Band bottom of a square array of quantum dots with plane group p4

A particle in the infinite continuum has H = −∇²/(4π²) + V. The cell is spanned by perpendicular vectors of length 1. With centres in fractional coordinates, V = −0.8 in squares of side 0.26 (parallel to the axes) centred at (1/4, 0.3), (0.3, 3/4), (0.7, 1/4) and (3/4, 0.7); and V = 0 elsewhere. Bound its least energy E₀.

Bounds are rounded outwards (lower ones down, upper ones up), and each term in a sum's upper bound is rounded up. Percentage widths come from the printed numbers.

The squares fill f = 4×0.26² ≈ 0.2704 of the cell. So ⟨V⟩ ≈ −0.21632, its variance is σ² ≈ 0.12626, and −0.8 ≤ E₀ ≤ −0.2163. Wave vectors are listed in the reciprocal basis, so exp(2πi G·r) is periodic for integers G = (h, j), and |G|² = h² + j². The ground state is periodic, and every wave but the constant has kinetic energy t = |G|² ≥ 1. Temple's bound is ⟨V⟩ − σ²/(1 − 0.8 − ⟨V⟩) ≥ −0.520. Capping all those t at 1 lowers H to 1 + V minus the projector on the constant. So E is a lower bound if 1 + V − E is positive, with harmonic mean at least 1. At E = −0.3758 that mean is 1/(0.2704/0.5758 + 0.7296/1.3758) ≈ 1.00008.

The Fourier coefficients are V(G) = V f F S, where F is the product of sin x/x at x = π × side × each Cartesian component of G, and S is the mean of exp(−2πi G·r) over the centres. Let w sum |V(G)|² over a set of equivalent G, so that by Parseval the w total σ². Among the first shells, it vanishes for (1, 1). Off the constant, H ≥ t − 0.8, so by the Schur complement any E below 0.2 with Σ w/(t − 0.8 − E) ≤ ⟨V⟩ − E is a lower bound. Try E = −0.249, with F and w calculated from unrounded values:

G | count | t | F | S | w | w/(t − 0.551) ≤
(1, 0) | 4 | 1 | 0.892 | −0.155 | 0.00356 | 0.00793
(2, 0) | 4 | 4 | 0.611 | −0.905 | 0.05716 | 0.01658
(2, 1) | 4 | 5 | 0.545 | −0.139 | 0.00108 | 0.00025
(1, 2) | 4 | 5 | 0.545 | 0.448 | 0.01119 | 0.00252
(2, 2) | 4 | 8 | 0.373 | 0.809 | 0.01707 | 0.00230
(3, 0) | 4 | 9 | 0.260 | 0.405 | 0.00207 | 0.00025
(3, 1) | 4 | 10 | 0.232 | 0.182 | 0.000333 | 0.00004
(1, 3) | 4 | 10 | 0.232 | −0.182 | 0.000333 | 0.00004

The remaining 0.03346, or 27% of σ², has t ≥ 13 and adds at most 0.00269. The total, 0.03260, is under ⟨V⟩ − E ≥ 0.03267, so E₀ ≥ −0.249, which beats −0.3758.

Now keep all waves below t = Λ, and write [g] for a function's matrix in them. Schur's bound subtracts ([V²] − [V]²)/(Λ − 0.8 − E) from [V]. Capping the kinetic energy at Λ replaces [V] by [1/(Λ + V − E)]⁻¹ − Λ + E, since a positive g is at least [1/g]⁻¹. Either way, E is a lower bound if t plus that matrix has no eigenvalue below E.

waves | Λ | Ritz (upper) | Schur | capped | width/(⟨V⟩ − E₀) | time
1 | 1 | −0.21 | −0.42 | −0.38 | 691% | 2 ms
9 | 4 | −0.219 | −0.256 | −0.254 | 142% | 2 ms
21 | 8 | −0.2371 | −0.2455 | −0.2450 | 32% | 3 ms
69 | 25 | −0.2404 | −0.2418 | −0.2418 | 5.7% | 7 ms
193 | 64 | −0.24084 | −0.24114 | −0.24114 | 1.2% | 35 ms
593 | 193 | −0.240925 | −0.240981 | −0.240981 | 0.23% | 0.5 s

So −0.240981 ≤ E₀ ≤ −0.240925. The table's percentages take ⟨V⟩ − E₀ as 0.024605. From 69 waves on, the width falls about as Λ^−1.6. The Ritz state has kinetic energy 0.026, and 33% of its weight in the squares, which fill 27%.

Second-order perturbation theory has Σw/t ≈ 0.00356 + 0.01429 + 0.00022 + 0.00224 + 0.00213 + 0.00023 + 0.00003 + 0.00003, plus at most 0.00258. Its energy, in [−0.2417, −0.2390], isn't placed on either side of E₀ by these bounds.

At other strengths:

V scaled by | ⟨V⟩ | capped, one wave | E₀ from 193 waves
−1 | 0.2163 | 0.1294 | [0.19401, 0.19426]
0.25 | −0.0541 | −0.0627 | [−0.05558, −0.05555]
1 | −0.2163 | −0.3758 | [−0.24114, −0.24084]
4 | −0.8653 | −2.5406 | [−1.2996, −1.2942]